Sums of squares for the gap of a qubit chain with a matrix-product ground state

On an infinite chain with the states |0⟩, |1⟩, Ω has amplitudes ⋯A(s₁)A(s₂)⋯, where
A(0) = [[2,0], [1,0]]
A(1) = [[1,−1], [−1,−1]]
In H = Σhᵢ, each h projects 3 adjacent sites on the kernel of their density matrix in Ω. Bound the bulk gap Δ.

All bounds are rounded outwards (lower ones down, upper ones up). The percentage width comes from the printed bounds, as does the percentage after “at least”, which is rounded down.

The entries of A(s₁)A(s₂)A(s₃) give the 3-site states that occur in Ω:
(1,1): 8|000⟩ + 4|001⟩ + 2|010⟩ + 4|011⟩ + 2|100⟩ + |101⟩ + 4|110⟩ + 2|111⟩
(1,2): −4|001⟩ − |101⟩ − 2|111⟩
(2,1): 4|000⟩ + 2|001⟩ + |010⟩ + 2|011⟩ − 6|100⟩ − 3|101⟩ + 2|110⟩ − 2|111⟩
(2,2): −2|001⟩ + 3|101⟩ − 2|111⟩
They span 4 of 8 dimensions. Products of length 2 span all 2×2 matrices and 3 sites have exactly 4 zero-energy states. So on any longer stretch those differ only by their end indices, and Ω is the infinite chain's only one. The range of h is the orthogonal complement, spanned by these vectors:
|011⟩ − |110⟩
|000⟩ − |011⟩ − |110⟩
2|010⟩ − |011⟩
|000⟩ − 4|001⟩ − 4|100⟩ + 2|101⟩ + 7|111⟩

The transfer map E(X) = ΣA(s)XA(s)ᵀ is [[5,−1,−1,1], [1,−1,1,1], [1,1,−1,1], [2,1,1,1]] on X₁₁,X₁₂,X₂₁,X₂₂. From (x + 2)(x + 1)(x − 2)(x − 5) = 0 its top eigenvalue is λ = 5, with left eigenvector L = [[6,−1], [−1,1]] and right R = [[3,1], [1,2]]. The next in modulus is 2, so the correlation length is 1.09.

One site has density matrix [[63,26], [26,27]]/90. A single mode Σₓe^(ikx)(Oₓ − ⟨O⟩)Ω is orthogonal to Ω, so Δ is at most its energy f/S, where f and S are the Fourier sums over all x of ⟨O₀†HOₓ⟩ and of the connected Cₓ = ⟨O₀†Oₓ⟩. Cₓ and S come from unrounded values. Leaving out each O that repeats a bound:
O | ⟨O⟩ | C₀, C₁, C₂ | f | k | S | Δ ≤
|0⟩⟨0| | 7/10 | 21/100, 7/100, −7/500 | 0.4088 + 0.3441 cos k − 0.03329 cos 2k | π | 7/200 | 0.898
|0⟩⟨1| | 13/45 | 877/4050, −43/2025, 0.0783 | 0.315 − 0.00938 cos k + 0.101 cos 2k | π | 307/675 | 0.936
|1⟩⟨0| | 13/45 | 0.617, −43/2025, 0.0783 | 0.630 + 0.0871 cos k − 0.00832 cos 2k | π | 577/675 | 0.626
Optimizing a plane wave of one tensor B that replaces the A's on 1, 2, 3, 4, 5, 6 sites (4, 8, 16, 32, 64, 128 parameters, 0.09 s) gives Δ ≤ 0.62232, 0.62230, 0.62218, 0.62218, 0.62218, 0.62218 at k = π.

A short certificate, checked exactly, is M = 0.5{h₁,h₂} + 0.5{h₂,h₃} + {h₁,h₃} + 0.25h₁ + 0.1h₂ + 0.27h₃ ≥ 0, with h² = h. The anticommutators have total weight 1 at each distance up to 2, as in H², and farther terms commute and have products ≥ 0. So the translates of M add up to at most H² − 0.38H, and Δ ≥ 0.38.

Lower bounds. Let εₘ be the least nonzero level of m consecutive terms with open ends. Terms more than 2 apart commute, so their products are ≥ 0, and ‖h‖ ≤ 1. Squaring the block and adding its translates, as Knabe did, then gives Δ ≥ (mεₘ − 2²)/(m − 2). Gosset and Mozgunov's weights j(m + 1 − j) on the terms give (16/13)(ε₇ − 31/48) at m = 7. More flexibly, a semidefinite program makes Σᵢⱼhᵢhⱼ/(m − |i − j|) − γΣhᵢ/m + Y⊗1 − 1⊗Y ≥ 0 on the block, where Y acts on the excited states of m − 1 terms, within each class of strings that they connect. Over all translates Y cancels and only distant products are missing, so H² ≥ γH and Δ ≥ γ.
m | largest matrix | εₘ ≥ | Knabe | Gosset–Mozgunov | unknowns in Y | γ | seconds
3 | 32 | 0.7271 | none | none | 78 | 0.577 | 0.03
4 | 64 | 0.7077 | none | none | 406 | 0.6199 | 0.1
5 | 128 | 0.6808 | none | none | 1830 | 0.62196 | 2
6 | 256 | 0.6814 | 0.0221 | none | – | not run | 0.04
7 | 512 | 0.6728 | 0.141 | 0.0331 | – | not run | 0.2

What mattered at m = 5. Each version of that inequality is limited by a worst block state (uncertified), whose products at distance 0, 1, … add up to about the best γ, in units of its energy. With Y = 0 it has 21.3, 7.1, 43.2, 7.1, 21.3% of its energy on successive terms, whereas Y forces equal shares.
version | products by distance | γ
Y = 0 | 1.000, −0.058, −0.455, 0.005, 0.0002 | 0.493
no products beyond distance 2 | 1.000, −0.040, −0.367 | 0.592
full | 1.000, −0.058, −0.320, 0.0001, 0.0003 | 0.62196

So 0.62196 ≤ Δ ≤ 0.62218, a width of 0.035% of the upper bound. The level ε₇ exceeds Δ by at least 8.1%. A ring of 14 sites has gap 0.622 (uncertified).